N-representability conditions along a potential curve: starting from 6 electrons in 6 orbitals of maleimide

We compare three geometries.
A. Maleimide (C₄H₃NO₂, SMILES O=C1C=CC(=O)N1, with its heavy atoms numbered from the left). Bond lengths in Å: O1–C2 1.20; C2–N 1.38; N–H10 1.01.
B. Maleimide, with its N–H10 bond stretched from 1.01 to 1.75 Å. Bond lengths in Å: O1–C2 1.20; C2–N 1.38.
C. Maleimide, with its N–H10 bond stretched from 1.01 to 2.65 Å. Bond lengths in Å: O1–C2 1.20; C2–N 1.38.

We keep 6 electrons in 6 atom-centred combinations of RHF/6-31G orbitals, and freeze the other 44. They are 1 = sp(C2→N), 2 = sp(N→C2), 3 = sp(N→H10), 4 = s(H10), 5 = p(O1), 6 = p(C2).

H = Σ h_pq E_pq + ½ Σ (pq|rs)(E_pq E_rs − δ_qr E_ps), where E_pq = a_p†a_q + b_p†b_q, and a and b annihilate up and down electrons. Our bounds are for this finite model, defined by these rounded integrals, with h_pq = h_qp, (pq|rs) = (qp|rs) = (rs|pq) and all others zero. Repulsion integrals under 5 were replaced by their mean field. All energies are in millihartree. H leaves out the nuclear repulsion and the frozen electrons' energy, which change with the geometry, so only the gaps can be compared between geometries. Each integral is given at A/B/C.
h11 = −2559/−2495/−2460, h22 = −3046/−2876/−2776, h33 = −2986/−2759/−2708, h44 = −2019/−1729/−1453, h55 = −2090/−2065/−2046, h66 = −2273/−2217/−2196, h12 = −558/−562/−552, h13 = −57/−92/−164, h14 = −52/−10/2, h23 = −179/−216/−238, h24 = −82/−14/−16, h34 = −443/−127/−40, h56 = −131/−136/−134
(11|11) = 815/810/807, (11|22) = 543/541/531, (11|33) = 400/383/380, (11|44) = 267/215/176, (11|55) = 363/363/362, (11|66) = 615/612/610, (22|22) = 945/945/918, (22|33) = 739/670/650, (22|44) = 393/285/221, (22|55) = 265/264/259, (22|66) = 417/418/414, (33|33) = 954/826/780, (33|44) = 531/365/254, (33|55) = 227/226/227, (33|66) = 341/330/330, (44|44) = 796/661/580, (44|55) = 194/172/149, (44|66) = 239/197/164, (55|55) = 791/790/789, (55|66) = 361/360/360, (66|66) = 611/609/606
(12|12) = 16/16/17, (13|13) = 8/9/10, (16|16) = 60/59/59, (23|23) = 67/56/62, (24|24) = 8/0/0, (34|34) = 16/8/0, (36|36) = 8/8/10, (56|56) = 5/5/6
(11|12) = 26/29/33, (11|13) = −30/−40/−41, (11|14) = −10/−15/−14, (11|23) = 13/27/51, (11|24) = 21/10/7, (11|34) = −6/−6/−6, (11|56) = −11/−11/−11, (22|12) = 15/17/15, (22|13) = 7/0/5, (22|14) = −6/−5/0, (22|23) = 18/36/69, (22|24) = 38/23/20, (22|34) = −28/−25/−17, (22|56) = −20/−21/−22, (33|12) = −13/−11/−14, (33|13) = 35/33/31, (33|14) = −5/0/0, (33|23) = 17/17/9, (33|24) = 11/0/0, (33|34) = 0/−13/−18, (33|56) = −20/−18/−18, (44|13) = 19/15/8, (44|14) = −5/0/0, (44|23) = 12/0/−8, (44|24) = −24/0/5, (44|34) = 29/−7/−12, (44|56) = −7/0/0, (55|12) = −13/−13/−11, (55|13) = −6/−9/−12, (55|23) = 13/17/22, (55|24) = 5/0/0, (55|56) = −7/−6/−6, (66|12) = 0/0/7, (66|13) = −20/−28/−30, (66|14) = −7/−9/−8, (66|23) = 8/18/32, (66|24) = 14/7/5
(12|23) = 5/6/10, (13|23) = −5/−6/−10, (16|36) = −6/−7/−8, (23|24) = −7/−5/0, (23|34) = 0/0/−8, (24|34) = −5/0/0

We want one set of conditions that bounds the energy E of the lowest singlet well at all three geometries. Which are needed where? The variational 2-RDM (two-electron reduced density matrix) lower bound, or bootstrap, is a semidefinite program. Its unknowns are the one- and two-body moments (expectation values), and it minimizes ⟨H⟩ under conditions that the true state meets. The moments that it finds, the minimizer, need not be those of any state. They can be taken real, and averaged over spin rotations and the changes of orbitals' signs that leave H unchanged. We start with the sum rules ⟨N⟩ = 6, ⟨E_pq N⟩ = 6⟨E_pq⟩ and ⟨S²⟩ = 0, and with ⟨O†O⟩ ≥ 0 for every O that removes two electrons (the P condition), adds two (Q) or moves one (G). At each step we try further conditions, going on to larger ones, up to a limit, if none gains much. We shortlist them by their results, and from that list keep the cheapest that lowers the largest gap at least two thirds as much as the best.

For orbital 1, say, α1 = a1†a1, β1 = b1†b1, α1′ = 1 − α1, n1 = E11, q1 = n1 − 1, S1 is its spin, and s1 projects on single occupation. Numbers are computed in floating point unless they are called proved. Proved bounds are rounded outwards. Unproved energies and gains can be off by 1 in their last digit, as we round them so that they add up. Working uses the printed numbers, an expectation value given without working uses the unrounded moments, and a 0 may be a small number rounded.

The upper bounds come from trial states. Their main configurations are given as the number of electrons in each orbital, with their weights rounded down.
At A, the lowest singlet eigenvector is at −11228.638, with 111111 17.3%, 112011 11.8%, 111120 10.8%, 021111 10.0%, 112020 8.1%, 022011 5.8%.
At B, the lowest singlet eigenvector is at −10320.974, with 111111 20.2%, 111120 12.2%, 021111 11.8%, 112011 9.3%, 112020 6.7%, 021120 6.6%.
At C, the lowest singlet eigenvector is at −10020.377, with 111111 21.8%, 111120 12.7%, 021111 12.3%, 021120 6.8%, 112011 6.2%, 201111 5.2%.

Step 1. P, Q and G leave gaps of 2.940, 4.349 and 4.716.

We look at A. We show a few of the moments, rounded, in units of 10⁻⁴. We mostly pick ones that differ a lot from the trial state's, or that a test below depends on.
moment | meaning | trial state | minimizer
S1·S2 | spin correlation of sp(C2→N) and sp(N→C2) | −4151 | −4191
S1·S6 | spin correlation of sp(C2→N) and p(C2) | 109 | 181
S2·S5 | spin correlation of sp(N→C2) and p(O1) | 109 | 180
S2·S6 | spin correlation of sp(N→C2) and p(C2) | −114 | −181
E32² | a pair from sp(N→C2) to sp(N→H10) | −64 | −125
E61² | a pair from sp(C2→N) to p(C2) | −44 | −101
E61E52 | electrons from sp(C2→N) to p(C2) and from sp(N→C2) to p(O1) | 57 | 117
Against the trial state, the minimizer changes the terms of H that move no electrons by −4.77. Among the others, it saves most on moving a pair from sp(N→C2) to sp(N→H10) (−0.41), then a pair from sp(C2→N) to p(C2) (−0.34).

To find the numbered tests, we scan thousands of simple inequalities at the minimizer, and pick a few that it breaks, favouring short ones with a large estimated gain.

Erdahl's T2 condition is ⟨O†O + OO†⟩ ≥ 0 for any sum O of products of a creator followed by two annihilators. The three-body terms cancel.
(1) This tests the spins and occupations of sp(C2→N), sp(N→C2) and p(O1) with the T2 operators u = b2†a1a2, v = b2†a5a6 and w = b5†a1a5, writing (u,v) for ⟨u†v + vu†⟩.
(u,u) = ⟨α1α2β2′ + α1′α2′β2⟩ = ⟨½ s2 + ⅔ S1·S2⟩ = ½(5590) + ⅔(−4191) = 1
(v,v) = ⟨β2′α5α6 + β2α5′α6′⟩ = ⟨¼ − ¼ q2q5 − ¼ q2q6 + ¼ q5q6 + ⅓ S2·S5 + ⅓ S2·S6 + ⅓ S5·S6⟩ = 2500 − ¼(393) − ¼(−390) + ¼(−4176) + ⅓(180) + ⅓(−181) + ⅓(−4365) ≈ −0.1, which is already impossible
(w,w) = ⟨α1α5β5′ + α1′α5′β5⟩ = ⟨½ s5 + ⅔ S1·S5⟩ = ½(5824) + ⅔(−181) ≈ 2791
(u,v) = ⟨a5†a6†a2a1⟩ = ⟨⅙ E51E62 − ⅙ E61E52⟩ = ⅙(118) − ⅙(117) ≈ 0.2
(u,w) = ⟨−a2†b5†b2a5⟩ = ⟨⅔ S2·S5⟩ = ⅔(180) = 120
(v,w) = ⟨a6†b5†b2a1⟩ = ⟨⅙ E51E62 + ⅓ E61E52⟩ = ⅙(118) + ⅓(117) ≈ 59
For O = 20u + 11v − w, (O,O) = 400(1) + 121(−0.1) + 2791 + 440(0.2) − 40(120) − 22(59) ≈ −2831, which is impossible. The trial state gives 2390. Mixing in 2831/5221 ≈ 54% of the trial state would repair it, so alone it can close at most that much of the gap.

We look at B.
moment | meaning | trial state | minimizer
S1·S5 | spin correlation of sp(C2→N) and p(O1) | −112 | −195
S1·S6 | spin correlation of sp(C2→N) and p(C2) | 107 | 196
S5·S6 | spin correlation of p(O1) and p(C2) | −4387 | −4441
E32² | a pair from sp(N→C2) to sp(N→H10) | −80 | −160
E61² | a pair from sp(C2→N) to p(C2) | −42 | −101
Against the trial state, the minimizer changes the terms of H that move no electrons by −7.41. Among the others, it saves most on moving a pair from sp(N→C2) to sp(N→H10) (−0.45), then a pair from sp(C2→N) to p(C2) (−0.35).

(2) This tests the spins and occupations of sp(C2→N), p(O1) and p(C2) with the T2 operators u = b6†a5a6 and v = b1†a1a5.
(u,u) = ⟨α5α6β6′ + α5′α6′β6⟩ = ⟨½ s6 + ⅔ S5·S6⟩ = ½(5921) + ⅔(−4441) ≈ −0.2, which is already impossible
(v,v) = ⟨α1β1′α5 + α1′β1α5′⟩ = ⟨½ s1 + ⅔ S1·S5⟩ = ½(5551) + ⅔(−195) = 2645.5
(u,v) = ⟨a1†b6†b1a6⟩ = ⟨−⅔ S1·S6⟩ = −⅔(196) ≈ −131
For O = 20u + v, (O,O) = 400(−0.2) + 2645.5 + 40(−131) = −2674.5, which is impossible. The trial state gives 1561.

We look at C.
moment | meaning | trial state | minimizer
q4q5 | excess electrons in s(H10) times excess electrons in p(O1) | −701 | −873
S1·S5 | spin correlation of sp(C2→N) and p(O1) | −113 | −200
S1·S6 | spin correlation of sp(C2→N) and p(C2) | 107 | 202
E32² | a pair from sp(N→C2) to sp(N→H10) | −305 | −367
E65q4 | an electron from p(O1) to p(C2), times excess electrons in s(H10) | −1643 | −2002
Against the trial state, the minimizer changes the terms of H that move no electrons by −7.80. Among the others, it saves most on moving a pair from sp(N→C2) to sp(N→H10) (−0.39), then a pair from sp(C2→N) to p(C2) (−0.27), then two electrons from sp(C2→N) and sp(N→C2) to sp(N→H10) (−0.16).

(3) An odd number of electrons in s(H10), p(O1) and p(C2) leaves a net spin. With Y = q4 + q5 + q6 and T = S4 + S5 + S6, Y + 2Tz is odd, so its square is at least 1, and averaging over rotations gives 3Y² + 4T² ≥ 3.
⟨Y²⟩ = ⟨3 − s4 − s5 − s6 + 2 q4q5 + 2 q4q6 + 2 q5q6⟩ = 30000 − 7686 − 6017 − 6005 + 2(−873) + 2(867) + 2(−3984) = 2312
⟨T²⟩ = ⟨¾ s4 + ¾ s5 + ¾ s6 + 2 S4·S5 + 2 S4·S6 + 2 S5·S6⟩ = ¾(7686) + ¾(6017) + ¾(6005) + 2(183) + 2(−201) + 2(−4498) = 5749
⟨3Y² + 4T² − 3⟩ = 3(2312) + 4(5749) − 30000 = −68, which is impossible. The trial state gives 41.

(4) This tests the amplitude for moving an electron from p(O1) to p(C2) with the T2 operators u = E54a4, v = E64a4 and w = E63a4.
(u,u) = ⟨½ − ½ s4 − ½ q4q5⟩ = 1593
(v,v) = ⟨½ − ½ s4 − ½ q4q6⟩ = 723
(w,w) = ⟨½ + ½ q3q4 − ½ q3q6 − ½ q4q6 − 2 S3·S6⟩ = 3727
(u,v) = ⟨−½ E65q4⟩ = 1001
(u,w) = ⟨½ E63E45⟩ = −1720
(v,w) = ⟨½ E43n4 + ½ E63E46⟩ = −293
For O = 3u − 3v + w, (O,O) = 9(1593) + 9(723) + 3727 − 18(1001) + 6(−1720) − 6(−293) = −2009, which is impossible. The trial state gives 2120.

T1 is like T2, but for products of three annihilators. Braces limit O to some orbitals. Three sets in braces give the orbitals for each of O's three factors. Doublet or quartet limits O to that spin. We can ask that a few orbitals have a positive reduced density matrix, with only the electron numbers and spins that the other orbitals can complete. Its higher moments are new unknowns, shared with any other condition on those orbitals.
A condition's cost is its number of Lagrange multipliers: one for an equation or inequality, and r(r + 1)/2 for each spin block with r rows, which makes 2034 for P, Q and G. Its gain is the rise in the bound when we add it and solve again.
To search for good orbitals for a type of condition, we estimate the gains of many choices at one geometry, solve with up to three of the most promising, and list the best at that geometry. Other candidates may just take the orbitals of a numbered test. In all we solve with 16 conditions, and list 10.
condition | cost | gain at A | gain at B | gain at C | largest gap
(1) alone | 1 | 0.272 | 0.000 | 0.000 | 4.716
(2) with any coefficients | 3 | 0.190 | 0.151 | 0.011 | 4.705
(1) with any coefficients | 6 | 0.332 | 0.027 | 0.000 | 4.716
(4) with any coefficients | 6 | 0.000 | 0.281 | 0.338 | 4.378
T2 on {5,6}†{4}{3,4} | 24 | 0.031 | 0.371 | 0.494 | 4.222
quartet T2 on {3}†{5,6}{1,3,4,6} | 28 | 0.000 | 0.358 | 0.245 | 4.471
T1 on {1,3,4} | 37 | 0.028 | 0.080 | 0.188 | 4.528
T2 on {1,6}†{5}{1,6} | 46 | 0.220 | 0.195 | 0.046 | 4.670
quartet T1 on {1,2,3,4,5} | 55 | 0.140 | 0.095 | 0.124 | 4.592
density matrix of {4,5,6} | 105 | 0.122 | 0.833 | 0.976 | 3.740
We keep the density matrix of {4,5,6}, and the gaps become 2.818, 3.516 and 3.740.

Step 2. The largest gap is at C.
moment | meaning | trial state | minimizer
S1·S5 | spin correlation of sp(C2→N) and p(O1) | −113 | −205
S1·S6 | spin correlation of sp(C2→N) and p(C2) | 107 | 203
S2·S5 | spin correlation of sp(N→C2) and p(O1) | 75 | 156
E32² | a pair from sp(N→C2) to sp(N→H10) | −305 | −351
E61² | a pair from sp(C2→N) to p(C2) | −39 | −88

(5) This tests the amplitude for moving an electron from sp(C2→N) to sp(N→C2) with the T2 operators u = a1†a5a6, v = a2†a5a6 and w = b1†a5b6.
(u,u) = ⟨α1′α5α6 + α1α5′α6′⟩ = ⟨¼ − ¼ q1q5 − ¼ q1q6 + ¼ q5q6 − ⅓ S1·S5 − ⅓ S1·S6 + ⅓ S5·S6⟩ = 7
(v,v) = ⟨α2′α5α6 + α2α5′α6′⟩ = ⟨¼ − ¼ q2q5 − ¼ q2q6 + ¼ q5q6 − ⅓ S2·S5 − ⅓ S2·S6 + ⅓ S5·S6⟩ = 4
(w,w) = ⟨β1′α5β6 + β1α5′β6′⟩ = ⟨¼ − ¼ q1q5 − ¼ q1q6 + ¼ q5q6 + ⅓ S1·S5 − ⅓ S1·S6 − ⅓ S5·S6⟩ = 2844
(u,v) = ⟨a2†a1 − a2†a1α5 − a2†a1α6⟩ = ⟨⅙ E21 − ⅙ E21q5 − ⅙ E21q6 + ⅙ E51E25 + ⅙ E61E26⟩ = −9
(u,w) = ⟨a1†b6†b1a6⟩ = ⟨−⅔ S1·S6⟩ = −136
(v,w) = ⟨a2†b6†b1a6⟩ = ⟨⅙ E21 + ⅙ E21q6 + ⅓ E61E26⟩ = −44
For O = 15u + 13v + w, (O,O) = 225(7) + 169(4) + 2844 + 390(−9) + 30(−136) + 26(−44) = −3639, which is impossible. The trial state gives 2448.

T2′ extends T2 by letting each of its two squares add its own single annihilators, on any of the same orbitals, to O.
We solve with 20 conditions, and list 8.
condition | cost | gain at A | gain at B | gain at C | largest gap
quartet T2 on {1,2,3,4}†{5}{6} | 10 | 0.059 | 0.090 | 0.057 | 3.683
T2 on {1,2}†{5}{6} | 13 | 0.280 | 0.220 | 0.131 | 3.609
T1 on {2,3,4} | 37 | 0.139 | 0.074 | 0.157 | 3.583
T2 on {1,2} | 39 | 0.000 | 0.000 | 0.000 | 3.740
quartet T1 on {1,2,4,5,6} | 55 | 0.143 | 0.099 | 0.074 | 3.666
quartet T1 on {1,2,3,5,6} | 55 | 0.135 | 0.153 | 0.151 | 3.589
T1 on {1,2,3,4} | 220 | 0.799 | 0.860 | 0.921 | 2.819
T2′ on {1,2,3,4}†{6}{5,6} | 310 | 0.820 | 0.587 | 0.538 | 3.202
We keep T1 on {1,2,3,4}, and the gaps become 2.019, 2.656 and 2.819.

Step 3. The largest gap is at C. The unit is now 10⁻⁵.
moment | meaning | trial state | minimizer
q1q5 | excess electrons in sp(C2→N) times excess electrons in p(O1) | −4611 | −4287
S1·S5 | spin correlation of sp(C2→N) and p(O1) | −1129 | −1714
S1·S6 | spin correlation of sp(C2→N) and p(C2) | 1072 | 1713
E43 | an electron from sp(N→H10) to s(H10) | 67774 | 67925
E61² | a pair from sp(C2→N) to p(C2) | −390 | −1129

(6) This tests the amplitude for moving a pair from sp(C2→N) to p(C2) with the T2 operators u = a1†a5a6, v = b1†a5b6 and w = b6†b1a5.
(u,u) = ⟨α1′α5α6 + α1α5′α6′⟩ = ⟨¼ − ¼ q1q5 − ¼ q1q6 + ¼ q5q6 − ⅓ S1·S5 − ⅓ S1·S6 + ⅓ S5·S6⟩ = 35
(v,v) = ⟨β1′α5β6 + β1α5′β6′⟩ = ⟨¼ − ¼ q1q5 − ¼ q1q6 + ¼ q5q6 + ⅓ S1·S5 − ⅓ S1·S6 − ⅓ S5·S6⟩ = 28625
(w,w) = ⟨β1α5β6′ + β1′α5′β6⟩ = ⟨¼ + ¼ q1q5 − ¼ q1q6 − ¼ q5q6 − ⅓ S1·S5 − ⅓ S1·S6 + ⅓ S5·S6⟩ = 18099
(u,v) = ⟨a1†b6†b1a6⟩ = ⟨−⅔ S1·S6⟩ = −1142
(u,w) = ⟨−a6†b6†b1a1⟩ = ⟨−½ E61²⟩ = 564
(v,w) = 0
For O = 20u + v − w, (O,O) = 400(35) + 28625 + 18099 + 40(−1142) − 40(564) − 2(0) = −7516, which is impossible. The trial state gives 33009.

We solve with 22 conditions, and list 11.
condition | cost | gain at A | gain at B | gain at C | largest gap
T1 on {1,5,6} | 37 | 0.202 | 0.137 | 0.066 | 2.753
T2 on {1,6}†{5}{1,6} | 46 | 0.211 | 0.115 | 0.049 | 2.770
quartet T1 | 210 | 0.119 | 0.237 | 0.231 | 2.588
T1 on {1,2,5,6} | 220 | 0.822 | 0.494 | 0.270 | 2.549
quartet T2 on {1,3,5,6}†{1,5,6}{2,5,6} | 300 | 0.892 | 0.372 | 0.237 | 2.582
density matrices of {1,3,4}, {1,5,6} and {2,5,6} | 315 | 0.836 | 0.630 | 0.442 | 2.377
density matrices of {1,3,4}, {1,5,6}, {2,5,6} and {3,5,6} | 420 | 0.836 | 0.630 | 0.443 | 2.376
T2 on {2,5,6} | 423 | 0.324 | 0.110 | 0.019 | 2.800
T2 on {1,5,6} | 423 | 0.266 | 0.148 | 0.072 | 2.747
T2 on {1,2,3,5,6}†{5}{1,2,5,6} | 750 | 0.834 | 0.595 | 0.452 | 2.367
T1 on {1,2,3,5,6} | 875 | 1.120 | 1.088 | 1.029 | 1.790
We keep T1 on {1,2,3,5,6}, and the gaps become 0.899, 1.568 and 1.790.

Step 4. The largest gap is at C. The unit is now 10⁻⁴.
moment | meaning | trial state | minimizer
S3·S5 | spin correlation of sp(N→H10) and p(O1) | −87 | −135
S3·S6 | spin correlation of sp(N→H10) and p(C2) | 84 | 130
S4·S5 | spin correlation of s(H10) and p(O1) | 116 | 166
S4·S6 | spin correlation of s(H10) and p(C2) | −121 | −175
E43 | an electron from sp(N→H10) to s(H10) | 6777 | 6796

We solve with 28 conditions, and list 11. From a long list like this one we also drop some at random, but never the best of all at that geometry.
condition | cost | gain at A | gain at B | gain at C | largest gap
quartet T1 | 210 | 0.094 | 0.206 | 0.198 | 1.592
T2 on {5,6}†{1,2}{2,3,4} | 308 | 0.054 | 0.126 | 0.180 | 1.610
T2 on {1,3,4} | 423 | 0.001 | 0.000 | 0.000 | 1.790
T2 on {1,2,3} | 423 | 0.000 | 0.000 | 0.000 | 1.790
T2′ on {1,3,4} | 606 | 0.018 | 0.000 | 0.002 | 1.788
T1 on {2,3,4,5,6} | 875 | 0.141 | 0.070 | 0.099 | 1.691
quartet T2 on {1,2,3,4,5,6}†{1,4,5,6}{3,4,5,6} | 1830 | 0.263 | 0.215 | 0.245 | 1.545
T2 on {1,2,3,4} | 2380 | 0.159 | 0.186 | 0.152 | 1.638
all of T1 | 2695 | 0.423 | 0.501 | 0.594 | 1.196
T2′ on {1,2,3,6} | 2928 | 0.178 | 0.305 | 0.327 | 1.463
T2′ on {3,4,5,6}†{1,3,4,6}{2,3,4,6} | 6280 | 0.299 | 0.516 | 0.547 | 1.243
We keep all of T1, and the gaps become 0.476, 1.067 and 1.196.

Step 5. The largest gap is at C.
moment | meaning | trial state | minimizer
S3·S5 | spin correlation of sp(N→H10) and p(O1) | −87 | −106
S3·S6 | spin correlation of sp(N→H10) and p(C2) | 84 | 101
S4·S6 | spin correlation of s(H10) and p(C2) | −121 | −138
E31 | an electron from sp(C2→N) to sp(N→H10) | 2917 | 2916
E43 | an electron from sp(N→H10) to s(H10) | 6777 | 6785

We solve with 7 conditions, and list 4.
condition | cost | gain at A | gain at B | gain at C | largest gap
quartet T1 | 210 | 0.000 | 0.000 | 0.000 | 1.196
density matrices of {1,2,3,5} and {1,2,3,6} | 1720 | 0.124 | 0.247 | 0.356 | 0.840
T2 on {1,2,3,4} | 2380 | 0.020 | 0.071 | 0.047 | 1.149
T2 on {1,2,3,4,5,6}†{1,2,3,4}{1,2,3,4} | 5322 | 0.023 | 0.104 | 0.083 | 1.113
We keep the density matrices of {1,2,3,5} and {1,2,3,6}, and the gaps become 0.352, 0.820 and 0.840.

Step 6. The largest gap is at C.
moment | meaning | trial state | minimizer
q1q4 | excess electrons in sp(C2→N) times excess electrons in s(H10) | 129 | 107
S2·S5 | spin correlation of sp(N→C2) and p(O1) | 75 | 83
S2·S6 | spin correlation of sp(N→C2) and p(C2) | −80 | −89
E41 | an electron from sp(C2→N) to s(H10) | −1178 | −1181
E43 | an electron from sp(N→H10) to s(H10) | 6777 | 6797

We solve with 4 conditions, and list 3.
condition | cost | gain at A | gain at B | gain at C | largest gap
quartet T1 | 210 | 0.000 | 0.000 | 0.000 | 0.840
quartet T2 on {1,2,3,6}†{1,3,4,5,6}{2,3,4,5,6} | 1830 | 0.028 | 0.035 | 0.027 | 0.813
T2 on {1,2,3,4,5,6}†{5,6}{1,3,4,5,6} | 5559 | 0.172 | 0.289 | 0.226 | 0.614
We keep T2 on {1,2,3,4,5,6}†{5,6}{1,3,4,5,6}, and the gaps become 0.180, 0.531 and 0.614.

The non-parallelity error, the largest gap less the smallest, has gone from 1.776 to 0.434. For comparison, P, Q and G would leave 0.498, 1.305 and 1.264 with all of T1 at a cost of 2695, or 0.026, 0.062 and 0.104 with all of T2′ at a cost of 30201.

For the conditions that we kept, the Lagrange multipliers write H as a constant plus terms with nonnegative expectation values (a sum-of-squares certificate, too long to print). Rounding them and the trial states, checking in exact arithmetic and rounding the result outwards proves −11228.818 ≤ E(A) ≤ −11228.637, −10321.506 ≤ E(B) ≤ −10320.974 and −10020.991 ≤ E(C) ≤ −10020.376.
Evaluating the certificate in the trial state shows where the remaining gap at C is, rounded so as to add up: 0.014 in P, 0.029 in Q, 0.182 in G, 0.015 in the density matrix of {4,5,6}, 0.188 in all of T1, 0.054 in the density matrices of {1,2,3,5} and {1,2,3,6} and 0.132 in T2 on {1,2,3,4,5,6}†{5,6}{1,3,4,5,6}. The other conditions have under 0.001 each.